Order of two Bloch levels at k = (0, 0, 1/2) in a monoclinic lattice with space group P2₁

A particle in the infinite continuum has H = −∇² + V, with

V = −0.2 C₁ + 0.3 C₂ − 0.2 C₃ + 0.1 C₄
C₁ = cos x
C₂ = sin x cos y
C₃ = cos z
C₄ = sin(x − z) sin y

The coordinates are the phases bᵢ·r of the cell's reciprocal basis, so ∇² = ∂x² + 0.5∂x∂z + 0.75∂y² + 2∂z², with energies in units of ħ²b₁²/2m. Reciprocal vectors G = (h, j, l) have integer entries, and |G|² = h² + 0.5hl + 0.75j² + 2l².

At Bloch vector k = (0, 0, 1/2), sector A is odd under (x, y, z) → (−x, y + π, −z). Sector B is even under (−x, y + π, −z). Bound their lowest levels, E_A and E_B, and Δ = E_B − E_A.

Bounds are rounded outwards (lower ones down, upper ones up), and each term in a sum's upper bound is rounded up. Percentages, and bounds on Δ for this V, come from the printed numbers.

Term by term V ≥ −(0.2×1 + 0.3×1 + 0.2×1 + 0.1×1) = −0.8, and subdividing the cell proves V ≥ v = −0.575.

Sector A has symmetrized waves of kinetic energy 0.5, 1.25, 1.25, …, of which eight are needed.

function | kinetic energy t | mean square
f₁ = sin(z/2) | 0.5 | 1/2
f₂ = sin(x − z/2) | 1.25 | 1/2
f₃ = sin(x + z/2) | 1.75 | 1/2
f₄ = cos(x − z/2) cos y | 2 | 1/4
f₅ = cos(x − z/2) sin y | 2 | 1/4
f₆ = cos(x + z/2) cos y | 2.5 | 1/4
f₇ = sin(3z/2) | 4.5 | 1/2
f₈ = cos(x − 3z/2) sin y | 5.5 | 1/4

C₁f₁ = −(1/2) f₂ + (1/2) f₃
C₂f₁ = (1/2) f₄ − (1/2) f₆
C₃f₁ = −(1/2) f₁ + (1/2) f₇
C₄f₁ = −(1/2) f₅ + (1/2) f₈
Vf₁ = 0.1 f₁ + 0.1 f₂ − 0.1 f₃ + 0.15 f₄ − 0.05 f₅ − 0.15 f₆ − 0.1 f₇ + 0.05 f₈

So f₁ has energy θ = 0.5 + 0.1 = 0.6, and squared couplings (after normalization) w₂ = 0.1² = 0.01, w₃ = 0.1² = 0.01, w₄ = 0.15²/2 = 0.01125, w₅ = 0.05²/2 = 0.00125, w₆ = 0.15²/2 = 0.01125, w₇ = 0.1² = 0.01 and w₈ = 0.05²/2 = 0.00125. Orthogonal to f₁, H ≥ t + v ≥ 1.25 − 0.575 = 0.675. By the Schur complement, any E below 0.675 with Σ w/(t + v − E) ≤ θ − E is a lower bound. At E = 0.502 the sum is 0.01/0.173 + 0.01/0.673 + 0.0125/0.923 + 0.01125/1.423 + 0.01/3.423 + 0.00125/4.423 ≤ 0.0579 + 0.0149 + 0.0136 + 0.0080 + 0.0030 + 0.0003 = 0.0977, and θ − E = 0.098, so E_A ≥ 0.502. Temple's inequality, with variance Σw = 0.055 and the second level at least 0.675, gives 0.6 − 0.055/0.075 ≥ −0.134. V averages 0 in f₂, so f₁ + u f₂ has energy (0.6 + 0.2 u + 1.25 u²)/(1 + u²), and u = −0.15 gives E_A ≤ 0.585.

Sector B starts at t = 0.5, 1.25, 1.25, …, of which eight are needed.

function | t | mean square
g₁ = cos(z/2) | 0.5 | 1/2
g₂ = cos(x − z/2) | 1.25 | 1/2
g₃ = cos(x + z/2) | 1.75 | 1/2
g₄ = sin(x − z/2) sin y | 2 | 1/4
g₅ = sin(x − z/2) cos y | 2 | 1/4
g₆ = sin(x + z/2) cos y | 2.5 | 1/4
g₇ = cos(3z/2) | 4.5 | 1/2
g₈ = sin(x − 3z/2) sin y | 5.5 | 1/4

C₁g₁ = (1/2) g₂ + (1/2) g₃
C₂g₁ = (1/2) g₅ + (1/2) g₆
C₃g₁ = (1/2) g₁ + (1/2) g₇
C₄g₁ = (1/2) g₄ + (1/2) g₈
Vg₁ = −0.1 g₁ − 0.1 g₂ − 0.1 g₃ + 0.05 g₄ + 0.15 g₅ + 0.15 g₆ − 0.1 g₇ + 0.05 g₈

Here θ = 0.5 − 0.1 = 0.4, and w₂ = 0.1² = 0.01, w₃ = 0.1² = 0.01, w₄ = 0.05²/2 = 0.00125, w₅ = 0.15²/2 = 0.01125, w₆ = 0.15²/2 = 0.01125, w₇ = 0.1² = 0.01 and w₈ = 0.05²/2 = 0.00125. E must stay below 1.25 − 0.575 = 0.675. At E = 0.336 the sum is 0.01/0.339 + 0.01/0.839 + 0.0125/1.089 + 0.01125/1.589 + 0.01/3.589 + 0.00125/4.589 ≤ 0.0295 + 0.0120 + 0.0115 + 0.0071 + 0.0028 + 0.0003 = 0.0632, and θ − E = 0.064, so E_B ≥ 0.336. Temple's inequality, with variance Σw = 0.055, gives 0.4 − 0.055/0.275 ≥ 0.200. V averages 0 in g₂, so g₁ + u g₂ has energy (0.4 − 0.2 u + 1.25 u²)/(1 + u²), and u = 0.12 gives E_B ≤ 0.389.

So far −0.249 ≤ Δ ≤ −0.113, which already puts B lower. Now let P project on a sector's n functions of least kinetic energy, listed above or not. Ritz's upper bound ignores the rest. Schur's lower bound keeps the couplings to them, but lowers V to −0.575 among them. Aronszajn's lowers W = V + 0.575 ≥ 0 to WP(PWP)⁻¹PW, and also bounds the second level, which Temple's inequality needs.

sector | n | Ritz (upper) | Schur | Aronszajn | Temple | (upper − best lower)/splitting | time
A | 1 | 0.600 | 0.502 | 0.511 | −0.134 | 45% | 3 ms
A | 4 | 0.585 | 0.547 | 0.550 | 0.479 | 18% | 2 ms
A | 9 | 0.5653 | 0.5618 | 0.5618 | 0.5396 | 1.8% | 4 ms
A | 20 | 0.56258 | 0.56224 | 0.56224 | 0.55933 | 0.17% | 4 ms
A | 45 | 0.5622812 | 0.5622796 | 0.5622796 | 0.5622472 | 0.00080% | 6 ms
B | 1 | 0.400 | 0.336 | 0.343 | 0.199 | 29% | 3 ms
B | 4 | 0.389 | 0.351 | 0.354 | 0.326 | 18% | 4 ms
B | 9 | 0.3661 | 0.3627 | 0.3627 | 0.3508 | 1.7% | 4 ms
B | 20 | 0.36349 | 0.36307 | 0.36307 | 0.36110 | 0.21% | 5 ms
B | 45 | 0.3631173 | 0.3631158 | 0.3631158 | 0.3630984 | 0.00075% | 9 ms

Hence −0.1991654 ≤ Δ ≤ −0.1991623, and B is lower. Among all the levels at this k (uncertified), E_A is band 2 and E_B is band 1.

First-order perturbation theory gives Δ = −0.2. Second order gives 0.6 − 0.01/0.75 − 0.01/1.25 − 0.0125/1.5 − 0.01125/2 − 0.01/4 − 0.00125/5 ≈ 0.56196 for A, which is provably too low, by about 0.16% of |Δ|. For B it gives 0.4 − 0.01/0.75 − 0.01/1.25 − 0.0125/1.5 − 0.01125/2 − 0.01/4 − 0.00125/5 ≈ 0.36196, which is provably too low, by about 0.58% of |Δ|.

By Hellmann–Feynman, ⟨C⟩ is a level's slope in that term's amplitude. The means in the converged states are uncertified, and the last column is proved.

term | mean in f₁ | in state A | in g₁ | in state B | Δ without the term
C₁ | 0 | 0.21 | 0 | 0.20 | [−0.200, −0.199]
C₂ | 0 | −0.08 | 0 | −0.08 | [−0.200, −0.199]
C₃ | −1/2 | −0.47 | 1/2 | 0.52 | [−0.000001, 0.000001]
C₄ | 0 | −0.02 | 0 | −0.02 | [−0.200, −0.199]